Two-electron density-matrix bounds for C₂N₂O (SMILES O=C=NC#N) with C1–O at 1.7 Å, (8e, 8o)

The model geometry is planar Cs, with these bond lengths in Å: C1–O 1.14; C1–N1 1.24; C2–N1 1.25; C2–N2 1.15. Angles: O–C1–N1 180°, N1–C2–N2 180°, C2–N1–C1 158°. From there C1–O is set to 1.7 Å, the pieces moving rigidly. H is the Coulomb Hamiltonian of 8 electrons in the 8 natural orbitals of a ¹A′ CASSCF/def2-SVP solution, with 13 inner orbitals (11 a′, 2 a″) kept full. This finite model is defined by its integrals in double precision, and its lower bounds say nothing about the continuum.

Orbitals (Cs labels; main atomic weights):
1 (a′): σ(C1–N1); N1 2p 38%, C1 2s 22%, N1 2s 19%
2 (a″): π(C1–N1); N1 2p 65%, C1 2p 29%
3 (a′): in-plane π(C1–N1); N1 2p 64%, C1 2p 27%
4 (a′): σ(C1–O); O 2p 34%, C1 2s 30%, C1 2p 25%
5 (a′): σ*(C1–O); O 2p 53%, C1 2s 20%
6 (a″): π*(C1–N1); C1 2p 63%, N1 2p 28%
7 (a′): in-plane π*(C1–N1); C1 2p 55%, N1 2p 23%
8 (a′): σ*(C1–N1); C1 2p 38%, N1 2s 26%, C1 2s 15%

The determinant Φ with occupations |22220000⟩ lies at −259.0442 hartree. E is H's lowest singlet eigenvalue, in millihartree (mEh) from there, and −E will be called the correlation energy. How closely does each positivity condition bound E, and what does it forbid?

Energy bounds are rounded outwards (lower ones down, upper ones up). The gaps and percentages that follow come from the printed numbers, and are rounded down where marked ≥.

⟨H⟩ is linear in the one- and two-electron density matrices (the moments), so its minimum under conditions that every state obeys is a lower bound, here certified in interval arithmetic. The minimizing moments are called the optimum. With annihilators a, occupations n = a†a and their total N, ⟨B†B⟩ ≥ 0 for any linear combination B of monomials aa (D), a†a† (Q) or a†a (G). For aaa (T1) or a†aa (T2), the three-electron terms cancel in ⟨B†B + BB†⟩ ≥ 0. The moments are spin-invariant, and obey the sum rules ⟨X(N − 8)⟩ = ⟨XS_z⟩ = 0 for X = 1 or a†a. So the 8 electrons form 10 singlet and 18 triplet pairs, as do the 8 holes. The 616 distinct moments fill blocks of these sizes.
operators | A′ | A″
D, Q, spin 0 | 24 | 12
D, Q, spin 1 | 16 | 12
G, spin 0 | 40 | 24
G, spin 1 | 40 | 24
T1, spin 1/2 | 94 | 74
T1, spin 3/2 | 26 | 30
T2, spin 1/2 | 288 | 224
T2, spin 3/2 | 120 | 104

H couples Φ by V = 159 mEh to a function with occupations |22202000⟩ that lies Δ = 957 above it, so those two alone reach about Δ/2 − √(V² + Δ²/4) = −26. Full CI (924 ¹A′ functions) gives a state Ψ with the leading weights |22220000⟩ 0.909, |22202000⟩ 0.022, |21120110⟩ 0.014, |20220200⟩ 0.012, |22020020⟩ 0.0096, |11220101⟩ 0.0048 and occupations 1.980, 1.946, 1.946, 1.936, 0.063, 0.055, 0.054, 0.020. Ψ proves E ≤ −150.298 and is numerically exact, so a lower bound's gap to that is its own slack. Among cheaper upper bounds, CISD (87 functions) gives −137.2, CISDT (299 functions) gives −139.9 and CISDTQ (625 functions) gives −149.56.

In the ladder, Pauli caps each spin orbital at one electron. An eigenvalue is the least value of a condition's mean square over B with coefficients of norm 1, and the last column has those below −10⁻⁵ of the next two conditions, at each optimum.
conditions | E ≥ | gap | gap over −E | seconds | eigenvalues
D | −4480 | 4329.702 | 2881% | 0.4 | Q −2.9, G −12
D+Pauli | −2962 | 2811.702 | 1871% | 0.4 | Q −1.0, G −4.4
DQ | −922 | 771.702 | 513% | 0.4 | G −1.9, T1 −0.33
DG | −174.4 | 24.102 | 16% | 0.6 | Q −0.052, T1 −0.049
DQG | −167.41 | 17.112 | 11% | 0.7 | T1 −0.010, T2 −0.015
DQG+T1 | −156.42 | 6.122 | 4.1% | 1.6 | T2 −0.0025
DQG+T2 | −151.193 | 0.895 | 0.60% | 11 | T1 −0.00008
DQG+T1+T2 | −151.177 | 0.879 | 0.58% | 11 | –

D alone lets orbital 4 [σ(C1–O)] hold 3.83 electrons, and Pauli closes 35% of the D gap.

The D+Pauli optimum violates Q, for example on orbital 4 [σ(C1–O)]. For B = a†₄↑a†₄↓, B†B = (1−n₄↑)(1−n₄↓) = 1 − n₄↑ − n₄↓ + n₄↑n₄↓ has the mean 0.028 in Ψ, but −0.694 in that optimum. In all, Q closes 73% of the D+Pauli gap. Imposing this inequality alone gives E ≥ −2844, or 5.8% of the gain from Q.

The DQ optimum violates G, for example on orbitals 1 [σ(C1–N1)] and 4 [σ(C1–O)]. For B = a†₁↑a₄↓, B†B = (1−n₁↑)n₄↓ = n₄↓ − n₁↑n₄↓ has the mean 0.009 in Ψ, but −0.196 in that optimum. In all, G closes 98% of the DQ gap. Imposing this inequality alone gains next to nothing. All of G on these 2 orbitals gives E ≥ −914, or 1.1% of the gain from G.

The DG optimum violates Q, for example on orbitals 2 [π(C1–N1)], 3 [in-plane π(C1–N1)] and 7 [in-plane π*(C1–N1)]. Take B₁ = a†₇↑a†₇↓, B₂ = a†₃↑a†₃↓ and B₃ = a†₂↑a†₂↓.
rounded mean of | Ψ | DG
B₁†B₁ = (1−n₇↑)(1−n₇↓) = 1 − n₇↑ − n₇↓ + n₇↑n₇↓ | 0.959 | 0.959
B₂†B₂ = (1−n₃↑)(1−n₃↓) = 1 − n₃↑ − n₃↓ + n₃↑n₃↓ | 0.014 | 0.011
B₃†B₃ = (1−n₂↑)(1−n₂↓) = 1 − n₂↑ − n₂↓ + n₂↑n₂↓ | 0.014 | 0.010
B₁†B₂ = a₇↓a₇↑a†₃↑a†₃↓ = a†₃↑a†₃↓a₇↓a₇↑ | −0.101 | −0.119
B₁†B₃ = a₇↓a₇↑a†₂↑a†₂↓ = a†₂↑a†₂↓a₇↓a₇↑ | −0.011 | −0.014
B₂†B₃ = a₃↓a₃↑a†₂↑a†₂↓ = a†₂↑a†₂↓a₃↓a₃↑ | 0.003 | −0.013
For B = B₁ + 5B₂ + 3B₃, the last column gives ⟨B†B⟩ = 0.959 + 25×0.011 + 9×0.010 − 10×0.119 − 6×0.014 − 30×0.013 = −0.340, against 0.449 in Ψ. In all, Q closes 29% of the DG gap. Imposing this 3×3 block alone gives E ≥ −174.1, or 4.3% of the gain from Q. All of Q on these 3 orbitals gives E ≥ −174.1, or 4.3% of that gain.

The DQG optimum violates T1, for example on orbitals 4 [σ(C1–O)], 5 [σ*(C1–O)] and 7 [in-plane π*(C1–N1)]. Take B₁ = a₇↓a₇↑a₄↑ and B₂ = a₅↓a₅↑a₄↑ (braces are anticommutators).
rounded mean of | Ψ | DQG
{B₁†, B₁} = n₄↑n₇↑n₇↓ + (1−n₄↑)(1−n₇↑)(1−n₇↓) = 1 − n₄↑ − n₇↑ − n₇↓ + n₄↑n₇↑ + n₄↑n₇↓ + n₇↑n₇↓ | 0.0363 | 0.0336
{B₂†, B₂} = n₄↑n₅↑n₅↓ + (1−n₄↑)(1−n₅↑)(1−n₅↓) | 0.0035 | −0.0001
{B₁†, B₂} = [n₄↑ + (1−n₄↑)]a†₇↑a†₇↓a₅↓a₅↑ = a†₇↑a†₇↓a₅↓a₅↑ | 0.0062 | 0.0086
The last column's −0.0001 for B₂ is already impossible, and the cross term makes it worse. For B = B₁ − 3B₂, ⟨B†B + BB†⟩ = 0.0336 − 9×0.0001 − 6×0.0086 = −0.0189, against 0.0306 in Ψ. In all, T1 closes 64% of the DQG gap. Imposing this 2×2 block alone gives E ≥ −167.36, or 0.5% of the gain from T1. All of T1 on these 3 orbitals gives E ≥ −167.19, or 2.0% of that gain.

The DQG optimum violates T2, for example on orbitals 2 [π(C1–N1)], 4 [σ(C1–O)], 5 [σ*(C1–O)] and 6 [π*(C1–N1)]. Take B₁ = a†₄↓a₅↓a₂↑ and B₂ = a†₄↓a₆↓a₄↑.
rounded mean of | Ψ | DQG
{B₁†, B₁} = n₂↑(1−n₄↓)n₅↓ + (1−n₂↑)n₄↓(1−n₅↓) = n₄↓ − n₂↑n₄↓ + n₂↑n₅↓ − n₄↓n₅↓ | 0.0484 | 0.0490
{B₂†, B₂} = n₄↑(1−n₄↓)n₆↓ + (1−n₄↑)n₄↓(1−n₆↓) | 0.0040 | 0.0005
{B₁†, B₂} = [(1−n₄↓) + n₄↓]a†₂↑a†₅↓a₆↓a₄↑ = a†₂↑a†₅↓a₆↓a₄↑ | 0.0069 | 0.0119
In the last column the cross term's size exceeds the Cauchy–Schwarz limit √(0.0490×0.0005) = 0.0049. For B = B₁ − 3B₂, ⟨B†B + BB†⟩ = 0.0490 + 9×0.0005 − 6×0.0119 = −0.0179, against 0.0430 in Ψ. In all, T2 closes 95% of the DQG gap. Imposing this 2×2 block alone gives E ≥ −167.36, or 0.3% of the gain from T2. All of T2 on these 4 orbitals gives E ≥ −167.05, or 2.2% of that gain.

T2 closes 86% of the DQG+T1 gap. Its eigenvalue −0.0025 at that optimum belongs to B = 0.31 a†₆↑a₈↑a₂↑ + 0.31 a†₇↑a₈↑a₃↑ + 0.20 a†₆↓a₈↑a₂↓ + 0.20 a†₇↓a₈↑a₃↓ − 0.19 n₇↑a₃↑ + …

The optima's moments, here and above, are uncertified. In this selection, n with no arrow counts both spins, and S is an orbital's spin.
rounded mean of | Ψ | DQG+T1+T2 | DQG+T1 | DQG | DQ
n₁ | 1.980 | 1.980 | 1.979 | 1.975 | 1.694
n₂ | 1.946 | 1.945 | 1.940 | 1.936 | 1.685
n₃ | 1.946 | 1.945 | 1.940 | 1.936 | 1.682
n₄ | 1.936 | 1.936 | 1.932 | 1.930 | 1.693
n₅ | 0.063 | 0.064 | 0.067 | 0.072 | 0.311
n₆ | 0.055 | 0.056 | 0.061 | 0.065 | 0.315
n₇ | 0.054 | 0.055 | 0.060 | 0.064 | 0.314
n₈ | 0.020 | 0.020 | 0.022 | 0.023 | 0.307
a†₅↑a†₅↓a₄↓a₄↑ | −0.149 | −0.149 | −0.151 | −0.158 | −0.133
a†₆↑a†₆↓a₂↓a₂↑ | −0.110 | −0.111 | −0.114 | −0.113 | −0.410
a†₇↑a†₇↓a₃↓a₃↑ | −0.101 | −0.102 | −0.106 | −0.107 | −0.369
S₂·S₆ | −0.014 | −0.014 | −0.015 | −0.014 | −0.019
S₃·S₇ | −0.012 | −0.012 | −0.013 | −0.012 | −0.018

So −151.177 ≤ E ≤ −150.298. CISD provably holds at least 137.2/167.41 ≥ 81.9% of the correlation energy by DQG, and 137.2/151.177 ≥ 90.7% by DQG+T1+T2.